The ground-state spin of V₁₃ as a polyhedron of 4 triangles and 6 pentagons

All 13 sites are V⁴⁺ (s = 1/2). H = Σ J Sᵢ·Sⱼ over 21 bonds (model values, cm⁻¹):
J = 20 on the path 1–2–…–13, 1–5, 1–6, 2–13, 3–10, 4–8, 7–13, 9–11, 9–12, 10–12
Without diagonalizing, which total spin from 1/2 to 13/2 has the least energy E(S)? M is the total Sᶻ.

Bounds are rounded outwards (lower ones down, upper ones up) unless marked “about”. Differences and the percentage come from the printed bounds.

Lieb–Mattis fails on the loop 1–5–6–1, with its 3 antiferromagnetic bonds. A best collinear state turns 2, 4, 5, 7, 9, 10 down and frustrates 1–6, 4–5, 9–10, 11–12, 12–13, for an energy −105 + 2×25 = −55 and |M| = 1/2.

S(A) sums the spins on the sites A, and a ⊗ b → c gives the sizes of two spins and of their sum. In a coupled state Sᵢ acts as gᵢS(A) (projection theorem), with g = 1 at first. Joining A to B adds the energy K times the product S(A)·S(B), where K = Σ J gᵢgⱼ over the bonds between them:
  Align S(1,7) to 1: g = 1/2.
  Align S(3,13) to 1: g = 1/2.
  Align S(5,8) to 1: g = 1/2.
  Align S(9,11) to 1: g = 1/2, inner bonds 20×0.25 = 5.
  Align S(10,12) to 1: g = 1/2, inner bonds 20×0.25 = 5.
  S₂ with S(3,13), 1/2 ⊗ 1 → 1/2: product (0.75 − 0.75 − 2)/2 = −1, K = 2×20×(1/2) = 20, energy −20; g scales by (0.75 − 1)/0.75 = −1/3 and 4/3.
  S(1,7) with S₆, 1 ⊗ 1/2 → 1/2: product (0.75 − 2 − 0.75)/2 = −1, K = 2×20×(1/2) = 20, energy −20; g scales by (2 − 1)/0.75 = 4/3 and −1/3.
  S₄ with S(5,8), 1/2 ⊗ 1 → 1/2: product (0.75 − 0.75 − 2)/2 = −1, K = 2×20×(1/2) = 20, energy −20; g scales by (0.75 − 1)/0.75 = −1/3 and 4/3.
  S(1,6,7) with S(4,5,8), 1/2 ⊗ 1/2 → 0: product (0 − 0.75 − 0.75)/2 = −0.75, K = 2×20×(2/3)×(2/3) + 20×(−1/3)×(2/3) = 40/3, energy −10.
  S(2,3,13) with S(9,11), 1/2 ⊗ 1 → 3/2: product (3.75 − 0.75 − 2)/2 = 0.5, K = 0, energy 0; g scales by (0.75 + 0.5)/3.75 = 1/3 and 2/3.
  S(2,3,9,11,13) with S(10,12), 3/2 ⊗ 1 → 1/2: product (0.75 − 3.75 − 2)/2 = −2.5, K = 2×20×(2/9)×(1/2) + 4×20×(1/3)×(1/2) = 160/9, energy −400/9.
So min E ≤ 2×5 − 3×20 − 10 − 400/9 = −940/9, with S = 1/2 carried by S(2,3,9…13). A matrix-product state certifies E(1/2) ≤ −118.59. Any sector with a lower bound above that is out.

Split H − 60M into solvable pieces, whose minima add up to a lower bound. M′ is a piece's own M:
  20 S₁·S₂ − 20M′ is least at 1/2 ⊗ 1/2 → 0: 20×(−0.75) − 20×0 = −15; likewise S₄·S₅ and S₆·S₇
  20 S₂·S₃ − 20M′ is least at 1/2 ⊗ 1/2 → 0: 20×(−0.75) − 20×0 = −15; likewise S₂·S₁₃, S₃·S₄, S₄·S₈, S₇·S₈ and S₇·S₁₃
  20 S₃·S₁₀ − 20M′ is least at 1/2 ⊗ 1/2 → 0: 20×(−0.75) − 20×0 = −15; likewise S₈·S₉ and S₁₂·S₁₃
  10 S(1,5,6)² − 40M′ is least at spin 3/2: 10×3.75 − 40×(3/2) = −22.5
  10 S(9,10,11,12)² − 40M′ is least at spin 1: 10×2 − 40×1 = −20
The pieces' fields total 40 + 20 = 60 on 1, 5, 6, 9, 10, 12; 3×20 = 60 on 2, 3, 4, 7, 8, 13; 40 on 11. The field missing on single spins costs at most 20×(1/2) = 10. Subtract the squares' s(s+1) terms, 52.5. The sum is −3×15 − 6×15 − 3×15 − 22.5 − 20 − 10 − 52.5 = −285, so at M = S, E(S) ≥ −285 + 60S. That reaches −118.59 at S ≈ 2.77, and excludes S ≥ 7/2.

A moment bound minimizes ⟨H⟩ requiring only ⟨O†O⟩ ≥ 0 for spin polynomials O of a given degree (at degree 3, scalars and vectors on connected sites), and that S² acts as S(S+1) in the moments used. Optimality adds two facts about a sector's lowest state: ⟨[H, Sᵢ·Sⱼ×Sₖ]⟩ = 0, and ⟨[O, [H, O]]⟩ ≥ 0 for O = Σ c Sᵢ·Sⱼ. Certified bounds on E(S) (costs are for S = 1/2), with a dash where one wasn't run:
S | multiplets | degree 1 (20 moments, <0.1 s) ≥ | degree 2 (414, 0.2 s) ≥ | + optimality (414, 0.5 s) ≥ | + degree 3 (1251, 2 s) ≥ | trial ≤
1/2 | 429 | −195.09 | −123.52 | −122.64 | −120.12 | −118.59
3/2 | 572 | −183.27 | −112.30 | −110.71 | −108.47 | −104.52
5/2 | 429 | −163.47 | −89.86 | – | – | –
The spins not listed are already excluded.

Degree 1 removes none; degree 2 removes S = 3/2 and 5/2. E(1/2) is enclosed to 1.53 cm⁻¹ (1.3% of 118.59). So the ground state has S = 1/2, as the collinear state suggests. The lowest level of another spin lies between −108.47 + 118.59 = 10.12 and −104.52 + 120.12 = 15.6 cm⁻¹ higher. In H − hM, no higher spin crosses before h = 10.12 cm⁻¹, about 11 T at g = 2 (0.9337 cm⁻¹ per tesla).

Uncertified, symmetrized ⟨Sᵢ·Sⱼ⟩ at S = 1/2 in the last relaxation (trial state in brackets), for one bond of each symmetry class: −0.46 (−0.50) on 1–2, −0.20 (−0.18) on 1–5, −0.27 (−0.25) on 2–3, −0.44 (−0.45) on 3–10, −0.14 (−0.15) on 9–10, −0.22 (−0.19) on 9–11.